The hyperfine ground state of an organic radical with 14 nuclei

A spin 1/2, S₁, has H = Σ A S₁·I (model values, MHz) with 2 × ¹H (I = 1/2, A = 24), 3 × ¹H (I = 1/2, A = 10), 4 × ¹H (I = 1/2, A = 6), 2 × ²H (I = 1, A = −8) and 3 × ¹H (I = 1/2, A = −30). Bound the lowest energy E₀.

Bounds are rounded outwards (lower ones down, upper ones up), term by term in the sums for δ. Errors come from the printed bounds.

E₀ is at least the sum of the minima of H's parts, and for spins a ≤ b a dot product lies between −a(b+1) and ab. Nucleus by nucleus, E₀ ≥ −2×24×(1/2)×(1/2 + 1) − 3×10×(1/2)×(1/2 + 1) − 4×6×(1/2)×(1/2 + 1) − 2×8×(1/2)×1 − 3×30×(1/2)×(1/2) = −107.

Call the groups' total spins S₂ to S₆. A star of bonds has no sign problem, so by Perron–Frobenius the ground state has each at its largest size, K = 2×1/2 = 1 for S₂, 3×1/2 = 3/2 for S₃, 4×1/2 = 2 for S₄, 2×1 = 2 for S₅ and 3×1/2 = 3/2 for S₆. Lieb–Mattis gives its total spin, S = |1 + 3/2 + 2 − 2 − 3/2 − 1/2| = 1/2. The collinear state gives E₀ ≤ −(1/2)×(24×1 + 10×3/2 + 6×2 + 8×2 + 30×3/2) = −56, and group by group E₀ ≥ −24×(1/2)×(1 + 1) − 10×(1/2)×(3/2 + 1) − 6×(1/2)×(2 + 1) − 8×(1/2)×2 − 30×(1/2)×(3/2) = −76.

Slice the couplings into nested layers, each with one coupling to a sum of spins S(…):
  14 S₁·S₂ ≥ −14×(1/2)×(1 + 1) = −14
  4 S₁·S(2,3) ≥ −4×(1/2)×(5/2 + 1) = −7
  6 S₁·S(2,3,4) ≥ −6×(1/2)×(9/2 + 1) = −16.5
  −8 S₁·S₅ ≥ −8×(1/2)×2 = −8
  −30 S₁·S₆ ≥ −30×(1/2)×(3/2) = −22.5
So E₀ ≥ −68.

The negative couplings give at least −30.5, and the positive ones can be treated better. For spin 1/2 and A > 0 the ground state has every group up and the central spin down, mixed with single flip-flops. Its energy is −ΣAK/2 − δ, where the secular equation reads δ = Σ A²K/(2ΣAK + 2δ − A). Here 2ΣAK = 102 and A²K = 24²×1 = 576, 10²×3/2 = 150, 6²×2 = 72. The right side falls with δ, so upper and lower bounds alternate, starting from half the largest A:
  δ ≤ 12 gives δ ≥ 576/102 + 150/116 + 72/120 ≥ 5.647 + 1.293 + 0.6 = 7.54
  δ ≥ 7.54 gives δ ≤ 576/93.08 + 150/107.08 + 72/111.08 ≤ 6.189 + 1.401 + 0.649 = 8.239
  δ ≤ 8.239 gives δ ≥ 576/94.478 + 150/108.478 + 72/112.478 ≥ 6.0966 + 1.3827 + 0.6401 = 8.1194
  δ ≥ 8.1194 gives δ ≤ 576/94.2388 + 150/108.2388 + 72/112.2388 ≤ 6.1122 + 1.3859 + 0.6415 = 8.1396
So E₀ ≥ −30.5 − (102/4 + 8.1396) = −64.1396.

From above, couple spins of sizes a and b to c (a ⊗ b → c), step by step. In a coupled state Sᵢ acts as gᵢS(X) (projection theorem), with g = 1 at first. Joining X to Y adds the energy G times the product S(X)·S(Y), where G = Σ A gᵢgⱼ over the bonds between them:
  Align S(1,5,6) to 4: g = 1/8 for spin 1/2, 3/8 for spin 3/2 and 1/2 for spin 2, inner bonds −8×1 − 30×0.75 = −30.5.
  Align S(3,4) to 7/2: g = 3/7 for spin 3/2 and 4/7 for spin 2.
  S(1,5,6) with S₂, 4 ⊗ 1 → 3: product (12 − 20 − 2)/2 = −5, G = 24×(1/8) = 3, energy −15; g scales by (20 − 5)/12 = 5/4 and −1/4.
  S(1,2,5,6) with S(3,4), 3 ⊗ 7/2 → 1/2: product (0.75 − 12 − 15.75)/2 = −13.5, G = 10×(5/32)×(3/7) + 6×(5/32)×(4/7) = 135/112, energy −3645/224.
So E₀ ≤ −30.5 − 15 − 3645/224 < −61.772, with S = 1/2.

Diagonalizing 334 states certifies −62.889 ≤ E₀ ≤ −62.888 MHz. Measured from the upper end, and relative to the 6.888 that it gains below the collinear state, the errors are 640% for nuclei, 190% for groups, 74% for layers, 18% for δ and 16% for the coupled state. At total Sᶻ = 1/2, ⟨Sᶻ⟩ ≈ −0.154 for S₁, 0.327 for S₂, 0.578 for S₃, 0.894 for S₄, −0.660 for S₅ and −0.484 for S₆, which add up to it apart from rounding.